Temple's inequality by Wick ordering in three dimensions

(a) A particle in three dimensions has H = −∇² + V with V = x⁴/4 + y²z²/2 + z⁴/2 + x²y/4 + y² + 4z² (ħ²/2m = 1). E₀ is its lowest energy. Enclose E₀ from the mean and variance of H in a Gaussian.
(b) As in (a), with V = x⁴/4 + y²z² + z⁴/2 + x²y/4 + y² + 4z².
(c) As in (a), with V = x⁴/4 + 2y²z² + z⁴/2 + x²y/4 + y² + 4z².

Bounds are rounded outwards (lower ones down, upper ones up), and energy variances are rounded up. Gaps and percentages come from the rounded numbers as printed.

(a) The ground state is unchanged by every reversal of coordinates that keeps V; let E₁ be the next such level. With V₀ = 9x²/25 + 81y²/100 + 441z²/100,
  V − V₀ = (1/4)(x² + y/2 − 18/25)² + (1/2)(z² − 3y/10 − 47/100)² + (1/2)(yz + 3z/10)² + (33/400)(y + 13/55)² + 3z²/200 − 2153/8800
V₀'s first such excited state is the one that grows as y times its Gaussian, at 3/5 + 9/10 + 21/10 + 9/5 = 27/5, so E₁ ≥ 27/5 − 2153/8800 > 51/10 = ρ. If E₁ ≥ ρ, then (H − E₀)(H − ρ) ≥ 0, so a state of mean energy η < ρ and variance σ² gives Temple's bounds η − σ²/(ρ − η) ≤ E₀ ≤ η.

If a Gaussian φ² gives x the variance α, the Wick powers :x²: = x² − α, :x³: = x³ − 3αx and :x⁴: = x⁴ − 6αx² + 3α² are orthogonal, with ⟨(:xⁿ:)²⟩ = n!αⁿ. Mixed powers are their products. In them, the constant term of Hφ/φ is η and the rest gives σ².

Take φ = e^(−x²/2 − y²/2 − z²), with variances (1/2, 1/2, 1/4). Then
  Hφ/φ = x⁴/4 + y²z²/2 + z⁴/2 + x²y/4 − x² + 4
    = (1/4):x⁴: + (1/2):y²z²: + (1/2):z⁴: + (1/4):x²y: − (1/4):x²: + (1/8):y²: + :z²: + (1/8):y: + 123/32
  σ² = (1/4)²(3/2) + (1/2)²(1/16) + (1/2)²(3/32) + (1/4)²(1/4) + (1/4)²(1/2) + (1/8)²(1/2) + (1/8) + (1/8)²(1/2) ≤ 0.321
with 39% of that from :z²:. So η = 123/32 and E₀ ≥ 123/32 − 0.321/(51/10 − 123/32) > 3.588.

Take φ = e^(−x²/2 − y²/2 − 9z²/8), with variances (1/2, 1/2, 2/9). Then
  Hφ/φ = x⁴/4 + y²z²/2 + z⁴/2 + x²y/4 − x² − 17z²/16 + 17/4
    = (1/4):x⁴: + (1/2):y²z²: + (1/2):z⁴: + (1/4):x²y: − (1/4):x²: + (1/9):y²: − (7/48):z²: + (1/8):y: + 1655/432
  σ² = (1/4)²(3/2) + (1/2)²(4/81) + (1/2)²(128/2187) + (1/4)²(1/4) + (1/4)²(1/2) + (1/9)²(1/2) + (7/48)²(8/81) + (1/8)²(1/2) ≤ 0.184
with 51% of that from :x⁴:. So η = 1655/432 and E₀ ≥ 1655/432 − 0.184/(51/10 − 1655/432) > 3.686.

So 3.686 ≤ E₀ ≤ 3.832, a gap of 3.8% of the zero-point energy. Numerically (uncertified) E₀ ≈ 3.8007. On the same scale the lower bounds 3.588 and 3.686 miss it by 5.6% and 3.0%, and the upper bounds 3.844 and 3.832 by 1.1% and 0.82%.

(b) With V₀ = 9x²/25 + 81y²/100 + 441z²/100,
  V − V₀ = (1/4)(x² + y/2 − 18/25)² + (1/2)(z² − 2y/5 − 9/20)² + (yz + z/5)² + 19y²/400 − 4617/20000
V₀'s first such excited state is the one that grows as y times its Gaussian, at 3/5 + 9/10 + 21/10 + 9/5 = 27/5, so E₁ ≥ 27/5 − 4617/20000 > 51/10 = ρ.

Take φ = e^(−x²/2 − y²/2 − z²), with variances (1/2, 1/2, 1/4). Then
  Hφ/φ = x⁴/4 + y²z² + z⁴/2 + x²y/4 − x² + 4
    = (1/4):x⁴: + :y²z²: + (1/2):z⁴: + (1/4):x²y: − (1/4):x²: + (1/4):y²: + (5/4):z²: + (1/8):y: + 125/32
  σ² = (1/4)²(3/2) + (1/16) + (1/2)²(3/32) + (1/4)²(1/4) + (1/4)²(1/2) + (1/4)²(1/2) + (5/4)²(1/8) + (1/8)²(1/2) ≤ 0.461
with 42% of that from :z²:. So η = 125/32 and E₀ ≥ 125/32 − 0.461/(51/10 − 125/32) > 3.520.

Take φ = e^(−x²/2 − 7y²/12 − 7z²/6), with variances (1/2, 3/7, 3/14). Then
  Hφ/φ = x⁴/4 + y²z² + z⁴/2 + x²y/4 − x² − 13y²/36 − 13z²/9 + 9/2
    = (1/4):x⁴: + :y²z²: + (1/2):z⁴: + (1/4):x²y: − (1/4):x²: − (37/252):y²: − (47/126):z²: + (1/8):y: + 435/112
  σ² = (1/4)²(3/2) + (81/2401) + (1/2)²(243/4802) + (1/4)²(3/14) + (1/4)²(1/2) + (37/252)²(18/49) + (47/126)²(9/98) + (1/8)²(3/7) ≤ 0.213
with 44% of that from :x⁴:. So η = 435/112 and E₀ ≥ 435/112 − 0.213/(51/10 − 435/112) > 3.708.

So 3.708 ≤ E₀ ≤ 3.884, a gap of 4.6% of the zero-point energy. Numerically (uncertified) E₀ ≈ 3.8512. On the same scale the lower bounds 3.520 and 3.708 miss it by 8.6% and 3.7%, and the upper bounds 3.907 and 3.884 by 1.4% and 0.85%.

(c) With V₀ = 9x²/25 + 81y²/100 + 441z²/100,
  V − V₀ = (1/4)(x² + y/2 − 18/25)² + (1/2)(z² − 23/50)² + 2y²z² + (51/400)(y + 12/17)² + z²/20 − 25409/85000
V₀'s first such excited state is the one that grows as y times its Gaussian, at 3/5 + 9/10 + 21/10 + 9/5 = 27/5, so E₁ ≥ 27/5 − 25409/85000 > 51/10 = ρ.

Take φ = e^(−x²/2 − y²/2 − z²), with variances (1/2, 1/2, 1/4). Then
  Hφ/φ = x⁴/4 + 2y²z² + z⁴/2 + x²y/4 − x² + 4
    = (1/4):x⁴: + 2:y²z²: + (1/2):z⁴: + (1/4):x²y: − (1/4):x²: + (1/2):y²: + (7/4):z²: + (1/8):y: + 129/32
  σ² = (1/4)²(3/2) + 2²(1/16) + (1/2)²(3/32) + (1/4)²(1/4) + (1/4)²(1/2) + (1/2)²(1/2) + (7/4)²(1/8) + (1/8)²(1/2) ≤ 0.93
with 41% of that from :z²:. So η = 129/32 and E₀ ≥ 129/32 − 0.93/(51/10 − 129/32) = 28829/9120 > 3.161.

Take φ = e^(−x²/2 − 5y²/8 − 5z²/4), with variances (1/2, 2/5, 1/5). Then
  Hφ/φ = x⁴/4 + 2y²z² + z⁴/2 + x²y/4 − x² − 9y²/16 − 9z²/4 + 19/4
    = (1/4):x⁴: + 2:y²z²: + (1/2):z⁴: + (1/4):x²y: − (1/4):x²: − (13/80):y²: − (17/20):z²: + (1/8):y: + 1593/400
  σ² = (1/4)²(3/2) + 2²(16/625) + (1/2)²(24/625) + (1/4)²(1/5) + (1/4)²(1/2) + (13/80)²(8/25) + (17/20)²(2/25) + (1/8)²(2/5) ≤ 0.322
with 32% of that from :y²z²:. So η = 1593/400 and E₀ ≥ 1593/400 − 0.322/(51/10 − 1593/400) > 3.694.

So 3.694 ≤ E₀ ≤ 3.983, a gap of 7.3% of the zero-point energy. Numerically (uncertified) E₀ ≈ 3.9415. On the same scale the lower bounds 3.161 and 3.694 miss it by 20% and 6.3%, and the upper bounds 4.032 and 3.983 by 2.3% and 1.1%.